Delsarte–Yudin and Cohn–Woo three-point bounds for 72 particles on the sphere S⁵ with the Yukawa repulsion exp(−1.5r)/r

N = 72 classical particles lie on the unit sphere in ℝ⁶, and r is the chord between two. The energy E sums exp(−1.5r)/r over all 2556 pairs, and E₀ is its minimum.

Bounds are rounded outwards (lower ones down, upper ones up). The percentages that pairs and triples leave or close come from the printed bounds.

Write exp(−1.5r)/r as f(t), with t = x·y = 1 − r²/2. The zonal polynomials of S⁵ are P₁ = t, P₂ = (6t² − 1)/5, P₃ = (8t³ − 3t)/5, P₄ = (80t⁴ − 48t² + 3)/35, P₅ = (24t⁵ − 20t³ + 3t)/7, P₆ = (112t⁶ − 120t⁴ + 30t² − 1)/21, … By the addition theorem, each structure factor S_k = 1 + (1/36) Σ_pairs P_k(t) is a sum of squares. For h = Σ c_k P_k,
E = 2592 c₀ − 36 h(1) + Σ_pairs (f − h) + 36 Σ_(k≥1) c_k S_k,
so E₀ ≥ 2592 c₀ − 36 h(1) if h ≤ f and c₁, c₂, … ≥ 0.

Where should h touch f? The uniform moments are ⟨t^j⟩ = 0, 1/6, 0, 1/16, 0, 1/32, … If S₁ to S_m vanished, a particle's 71 partners would have Σ t^j = 72⟨t^j⟩ − 1 = −1, 11, −1, 7/2, −1, 5/4, … up to j = m. Rule m, the Gauss or Radau quadrature for these sums, puts w partners at each root t of a polynomial. As f's derivatives are nonnegative, its Hermite interpolant there is an h ≤ f. Each has c_k ≥ 0, and proves E₀ ≥ 36 Σ w f. The last column is the rule's own 1 + Σ w P_(m+1)(t), which no real configuration can make negative. All entries are calculated from the unrounded t and w.
m | polynomial | t (w) | f(t) | lower bound | S_(m+1)
1 | 71t + 1 | −0.014 (71) | 0.08293 | 211.9 | −13
2 | (t + 1)(7t − 1) | −1 (9.75), 1/7 (61.25) | 0.02489, 0.1072 | 245.0 | −14
3 | 13t² + t − 2 | −0.433 (33.3), 0.356 (37.7) | 0.04664, 0.1605 | 273.6 | −4.0
4 | (t + 1)(8t² − t − 1) | −1 (2.25), −0.297 (38.62), 0.422 (30.13) | 0.02489, 0.05547, 0.1852 | 280.03 | −3.2
5 | 24t³ + 8t² − 7t − 1 | −0.674 (11.17), −0.131 (36), 0.472 (23.83) | 0.03512, 0.06967, 0.2083 | 283.067 | 0.33
At m = 6 the rule needs w = −0.43 at t = −1. Rule 5 has S₇ = 3.6, S₈ = 1.8, S₉ = −1.0, S₁₀ = 0.76, S₁₁ = 1.6. Imposing S_k ≥ 0 up to k = 20 gives 283.288.

For an explicit h of degree 5, round the nodes to −0.7, −0.7, −0.1, −0.1, 0.5, 0.5 (doubled where h is tangent). Calculated unrounded and shown to 5 decimals, f's divided differences are
order 0: 0.03412, 0.03412, 0.07287, 0.07287, 0.22313, 0.22313
order 1: 0.0378, 0.06458, 0.10682, 0.25043, 0.55783
order 2: 0.04463, 0.0704, 0.23937, 0.51232
order 3: 0.04295, 0.14081, 0.45492
order 4: 0.08155, 0.26176
order 5: 0.15018
h = 0.03412 + 0.0378(t + 0.7) + 0.04463(t + 0.7)² + 0.04295(t + 0.7)²(t + 0.1) + 0.08155(t + 0.7)²(t + 0.1)² + 0.15018(t + 0.7)²(t + 0.1)²(t − 0.5)
= 0.08459 + 0.1288t + 0.13091t² + 0.17042t³ + 0.24674t⁴ + 0.15018t⁵
= 0.12183 + 0.22086 P₁ + 0.23246 P₂ + 0.18473 P₃ + 0.10795 P₄ + 0.0438 P₅.
Here f − h = (t + 0.7)²(t + 0.1)²(t − 0.5)² f⁽⁶⁾(ξ)/720 ≥ 0, h(1) = 0.9116 and E₀ ≥ 282.9.

Could real particles follow rule 5? Call its shells A, B, C. The polynomials ℓ_a = Σ ℓ_ak P_k that are 1 on shell a and 0 on the others are 0.1684 − 0.5475 P₁ + 1.3383 P₂, 0.4626 − 0.6179 P₁ − 2.5444 P₂, 0.369 + 1.1654 P₁ + 1.2061 P₂. Sums of their products would be uniform averages, so a pair in shell c, at t, would carry 72 Σ ℓ_ak ℓ_bk P_k(t)/n_k − ℓ_a(1)δ_bc − ℓ_b(1)δ_ac triangles with the other sides a and b, where n_k = 1, 6, 20 counts harmonics. The table uses the unrounded t and ℓ, and takes each triangle on one of its sides.
ab on c | Gram determinant | count
AA on A | −0.977 | −0.074
AB on A | −0.045 | 1.336
AC on A | 0.297 | 8.904
BB on A | 0.488 | 20.37
BC on A | 0.389 | 14.299
CC on A | −0.2 | 0.625
BB on B | 0.944 | 16.024
BC on B | 0.759 | 12.663
CC on B | 0.479 | 6.73
CC on C | 0.542 | 12.366
The count is negative for AA on A. The count is positive, although a negative determinant forbids the triangle, for AB on A and CC on A.

For three distinct particles x, y, z let u = x·y, v = x·z, p = y·z − uv and q = (1 − u²)(1 − v²). The zonal polynomials of the azimuths about x become Q₀ = 1, Q₁ = p, Q₂ = (5p² − q)/4, Q₃ = (7p³ − 3pq)/4, Q₄ = (21p⁴ − 14p²q + q²)/8, Q₅ = (33p⁵ − 30p³q + 5pq²)/8, … Averaged over triples, M_k[i, j] = 70⟨u^i v^j Q_k⟩ + ⟨u^(i+j) (1 − u²)^k⟩ is positive semidefinite, by the same addition theorem, and the Gram determinant requires q ≥ p². A semidefinite program adds this up to total degree D, and interval arithmetic verifies its bound.
D | moments | nearest shells t (w) with w > 0.06, uncertified | lower bound | seconds
10 | 66 | −0.74 (6.5), −0.44 (10.5), −0.08 (31.2), 0.48 (22.9) | no gain | 1.0
12 | 101 | −0.73 (6.7), −0.44 (10.4), −0.22 (0.5), −0.08 (30.6), 0.48 (22.8) | 283.289 | 6.2
14 | 146 | …, −0.47 (2.6), −0.37 (9.1), −0.07 (29.1), 0.25 (0.4), 0.48 (22.6) | 283.310 | 6.9
16 | 203 | …, −0.41 (8.5), −0.15 (17.7), −0.02 (13.9), 0.23 (1.1), 0.48 (22.1) | 283.356 | 58

The best of 1000 numerical descents has, numerically, 36 kinds of site, with t from −0.876 to 0.626. Its verified energy gives 283.356 ≤ E₀ ≤ 283.985. Random positions average 330.20, so the correlation energy (the amount that the upper bound saves) is 46.22. Pairs alone leave 1.5% of the correlation energy. Triples close 0% of that at D = 10, 0.1% at D = 12, 3.2% at D = 14 and 9.8% at D = 16, leaving 1.4%.

At D = 16 the gain over pairs (uncertified) falls to 93% without q ≥ p², 92% without M₀, 35% without M₁, 24% without M₂, 36% without M₃, 58% without M₄ and 59% without M₅. These tests don't cover the other constraints. S₁ to S₉ are 0, 0, 0, 0.0016, 0, 0.72, 3.0, 1.5, 0.0080 in the relaxed optimum (where 0 means under 10⁻⁴) and 7.4×10⁻⁸, 0.00017, 0.0012, 0.0048, 0.028, 1.2, 2.4, 1.1, 0.54 in the trial. On the trial, the certificate's slack comes from M₅ (30%), penalized triangles (28%), M₄ (18%), M₃ (9%), M₂ (8%) and smaller terms (7%). No pair's slack can exceed the gap, so interval bounds on it show that a ground state has every r ≥ 0.27.